The electron repulsion of 2-borylaniline from density matrices under an energy cap

2-Borylaniline, C₆H₈BN, is the planar ring C(NH₂)–C(BH₂)–CH–CH–CH–CH, numbered 1 to 6 in that order, with N7 on C1 and B8 on C2. The ring atoms lie on a circle in the yz plane, with z pointing from its centre to C1 and numbers increasing from +z towards +y, and outside bonds are radial (120° angles within substituents). It has C1–C2 = 1.45, C2–C3 = 1.42, C3–C4 = 1.39, C4–C5 = 1.40, C5–C6 = 1.39, C6–C1 = 1.41, C1–N7 = 1.36, C2–B8 = 1.53, N–H = 1.01, B–H = 1.19 and C–H = 1.09 Å. Ĥ is the Coulomb Hamiltonian of 8 π electrons (48 more are frozen) in 8 orbitals: π₁² π₂² π₃² π₄² of Hartree–Fock (RHF) in cc-pVDZ, and the 4 virtual π combinations closest to the STO-3G space. Its rounded integrals define a finite-basis problem, not the continuum one. Energies are in mEh, with totals counted from E(RHF) = −311.014 Eh. The Fock levels are π₁ −534 (34% on N7), π₂ −445 (36% on N7), π₃ −342 (28% on C2), π₄ −284 (29% on C4), π₅ 162 (44% on B8), π₆ 262 (31% on C1), π₇ 319 (39% on B8) and π₈ 485 (21% on C2). Percentages are uncertified weights of orbitals on atoms and, below, of vectors in excitations i → a of the RHF determinant (only the largest are listed).

ψ is the lowest of 1764 ¹A′ states (in Cs), and A is the electron repulsion, Σ1/r_ij over pairs of the 8 active electrons (in Eh). Operators are projected on these states. Enclose ⟨A⟩ in ψ by semidefinite programs over the 1108 elements of the one- and two-electron density matrices, given the electron number N, the spin S and an upper bound U on the energy. Bounds are rounded outwards. Widths are taken from the printed bounds; other table entries, intermediate steps and diagnostics use unrounded values.

On the ¹A′ states, verified factorizations give A₋ = 5.87 ≤ A ≤ A₊ = 8.97. Every state has ⟨O†O⟩ ≥ 0 for O ~ aa (D), a†a† (Q) and a†a (G), and ⟨O†O + OO†⟩ ≥ 0 for aaa (T1). For O ~ a†a that keep its spin and spatial symmetry, the eigenstate ψ also obeys 28 Brillouin equations ⟨[Ĥ, O]⟩ = 0 (B) and, being the lowest, stability, ⟨[O†, [Ĥ, O]]⟩ ≥ 0 (St). So ⟨A⟩ lies between the extremes of A over all density matrices that pass these tests and have ⟨Ĥ⟩ ≤ U; no gap is needed. With U = −60.90, from full CI, verified dual solutions give these intervals, whose widths are in units of 0.101, the distance from RHF's 6.812 to the uncertified true 6.711:
conditions | largest block | seconds | energy ≥ | ⟨A⟩ | width
D and occupations ≤ 2 | 36 | 3.3 | −2059 | [3.41, 6.97] | 35
DQ | 36 | 3.4 | −530 | [4.42, 6.88] | 24
DQG | 64 | 9.4 | −74 | [6.56, 6.80] | 2.4
DQG + B | 64 | 9.1 | −74 | [6.61, 6.75] | 1.4
DQG + T1 | 168 | 35 | −64.1 | [6.64, 6.76] | 1.2
DQG + T1 + B | 168 | 32 | −64.1 | [6.670, 6.731] | 0.60

B removes 42% of the DQG width. It cannot raise the energy bound, since the relaxed set is closed under orbital rotations. T1 takes the distance from that bound to U from 13.1 to 3.2, for which a square-root law predicts a width of 0.24×√(3.2/13.1) ≈ 0.12; it is 0.12. Keeping occupations between 0 and 2, DQG + B gives [6.50, 6.75] without D, [6.57, 6.76] without Q and [4.42, 6.78] without G.

On states of this N and S, with the squares O†O sorted by O's spin, the DQG certificates read, with rounded multipliers, A − 6.56 ⪰ 0.00533(U − Ĥ) + squares, whose mean in ψ includes 36% from singlet G, 27% from triplet G and 18% from singlet D; and 6.80 − A ⪰ 0.00424(U − Ĥ) + squares, whose mean in ψ includes 40% from singlet G, 34% from triplet G and 9.1% from singlet Q. DQG's extreme one-electron density matrices (uncertified) differ most in:
element | at the minimum | in ψ | at the maximum
π₄–π₅ | −0.154 | 0.003 | 0.133
π₃–π₇ | 0.117 | 0.021 | −0.078
π₃–π₅ | −0.050 | 0.033 | 0.073
π₄–π₆ | −0.028 | 0.034 | 0.093
The minimum has |⟨[Ĥ, O]⟩| = 88 for the rotation of π₃ into π₇, and a violated doublet T1 condition, led by a(π₃) a(π₃) a(π₇). The maximum has |⟨[Ĥ, O]⟩| = 95 for the rotation of π₃ into π₇, and a violated doublet T1 condition, led by a(π₃) a(π₃) a(π₇).

Looser caps give these intervals, beside the extremes over genuine states under the same cap:
cap U | all ¹A′ states (uncertified) | DQG | DQG + B | DQG + B + St
none | – | [5.86, 8.97] | [5.95, 8.88] | [6.01, 7.51]
0 (RHF) | [6.43, 6.94] | [6.36, 6.95] | [6.47, 6.84] | [6.47, 6.83]
−57.2 (CISD) | [6.65, 6.77] | [6.54, 6.81] | [6.59, 6.76] | [6.59, 6.76]
−60.90 (full CI) | [6.7092, 6.7131] | [6.56, 6.80] | [6.61, 6.75] | [6.61, 6.75]

Under the RHF cap, DQG + B gives a narrower interval than perfect knowledge of which density matrices belong to states would. With no cap, B and St leave 48% of DQG's interval, and B alone 94%. The RHF value, 6.8119, is first excluded by DQG, and DQG + T1 + B proves that correlation in this space lowers ⟨A⟩ by 0.080 to 0.142 Eh.